Bounds from concavity in the spinless t–V model on the dimerized chain at n = 1/3

Spinless fermions move on an infinite one-dimensional lattice with sites A and B in each cell. Each cell's bonds, with the far end's cell offset in brackets, are of two types:
  α (strong): A–B, with t = 1, V = −0.5
  β (weak): B–A(1), with t = 0.5, V = −0.25
Each site has two bonds.

  H = Σ_bonds [−t T_ij + V n_i n_j],

with T_ij = c†_i c_j + h.c. and n_i = c†_i c_i. There are n = 1/3 fermions per site, or 2/3 per cell, and e is the ground-state energy per site. Let x = 0.5 be the hopping on the β bonds. What do energy bounds at other values of x prove about w = ⟨∂H/∂x⟩ per site, in any ground state at x = 0.5?

Bounds on e and w are rounded outwards (lower ones down, upper ones up). Gaps come from the printed numbers.

Here w = −0.5⟨T_ij on β bonds⟩, averaged over equivalent terms. The ground state at x = 0.5 is a trial state at any other x, so e(x) ≤ e(0.5) + (x − 0.5)w. A lower bound at a larger x therefore limits w from below, and one at a smaller x from above.

Lower bounds come from Anderson's argument. In a symmetry-averaged state equivalent terms have equal means, so one cell of H − μ Σ n_i has the same mean as any cluster operator h with the same total coefficient for each type of term. That mean is at least the lowest level of h over all particle numbers. All sites are equivalent. The coefficients are optimized on the sites A0 B0 A1 B1 A2 B2, and then on A0 B0 A1 B1 A2 B2 A3 B3 A4 B4 A5 B5 A6, in 4 s a point. Sites are named by position, so B1 is site B of cell 1. Upper bounds are from matrix-product states of bond dimension up to 56. The gap between the two is given relative to the energy that the upper bound gains over uncorrelated sites, filled at random.

At x = 0.5, with sites numbered from 1 as listed, the coefficients on six sites, at μ = −0.87, round to
  h = −0.41(T_12 + T_56)/2 − 0.59 T_34 − 0.5(T_23 + T_45)/2 − 0.23(n_1 n_2 + n_5 n_6)/2 − 0.27 n_3 n_4 − 0.25(n_2 n_3 + n_4 n_5)/2 + 0.18(n_1 + n_6)/2 + 0.5(n_2 + n_5)/2 + 1.06(n_3 + n_4)/2.
With 0, 1, 2, … fermions the lowest levels are about 0.00, −0.24, −0.322, −0.321, −0.12, 0.18, 0.99. The proved minimum gives e ≥ [−0.3218 − 0.87 × 2/3]/2 = −0.4509.

At x = 1, the coefficients on six sites, at μ = −1.08, round to
  h = −0.34(T_12 + T_56)/2 − 0.66 T_34 − (T_23 + T_45)/2 − 0.21(n_1 n_2 + n_5 n_6)/2 − 0.29 n_3 n_4 − 0.25(n_2 n_3 + n_4 n_5)/2 + 0.09(n_1 + n_6)/2 + 0.72(n_2 + n_5)/2 + 1.35(n_3 + n_4)/2.
The levels are about 0.00, −0.37, −0.458, −0.454, −0.31, 0.24, 1.41. The proved minimum gives e ≥ [−0.4577 − 1.08 × 2/3]/2 ≥ −0.5889.

The table's other lower bounds, including all those on 13 sites, come from separate certificates that are not shown. Unless stated otherwise, what follows uses the better lower bound in each row.
x | lower bound, 6 sites | lower bound, 13 sites | upper bound | uncorrelated sites | gap
0 | −0.3547 | −0.3546 | – | – | –
0.125 | −0.3663 | −0.3644 | – | – | –
0.25 | −0.3917 | −0.3866 | −0.3852 | −0.0417 | 0.41%
0.375 | −0.4201 | −0.4118 | – | – | –
0.5 | −0.4509 | −0.4396 | −0.4370 | −0.0417 | 0.66%
0.75 | −0.5176 | −0.5017 | – | – | –
1 | −0.5889 | −0.5700 | −0.5658 | −0.0417 | 0.80%
1.5 | −0.7396 | −0.7178 | – | – | –
2 | −0.8963 | −0.8734 | – | – | –

The chords from x = 0.5 are:
  to 0: w ≤ (−0.4370 + 0.3546)/0.5 ≤ −0.164
  to 0.125: w ≤ (−0.4370 + 0.3644)/0.375 ≤ −0.193
  to 0.25: w ≤ (−0.4370 + 0.3866)/0.25 ≤ −0.201
  to 0.375: w ≤ (−0.4370 + 0.4118)/0.125 ≤ −0.201
  to 0.75: w ≥ (−0.5017 + 0.4370)/0.25 ≥ −0.259
  to 1: w ≥ (−0.5700 + 0.4370)/0.5 ≥ −0.266
  to 1.5: w ≥ (−0.7178 + 0.4370) ≥ −0.281
  to 2: w ≥ (−0.8734 + 0.4370)/1.5 ≥ −0.291
So −0.259 ≤ w ≤ −0.201, from x = 0.75 and 0.25. The trial state has −0.228 (uncertified). With six sites the range is −0.303 to −0.188.

At x = 0.25 the best chords go to 0.375 and 0.125: w ≥ (−0.4118 + 0.3852)/0.125 ≥ −0.213 and w ≤ (−0.3852 + 0.3644)/0.125 ≤ −0.166, against −0.184 in the trial state.
At x = 1 the best chords go to 1.5 and 0.75: w ≥ (−0.7178 + 0.5658)/0.5 ≥ −0.304 and w ≤ (−0.5658 + 0.5017)/0.25 ≤ −0.256, against −0.281 in the trial state.
Thus w falls by at least 0.043 from x = 0.25 to 1. Concavity also fills in the table: e(0.625) is at least the average of −0.4396 and −0.5017, so at least −0.4707, and at most −0.4370 + 0.125 × (−0.201) ≤ −0.4621.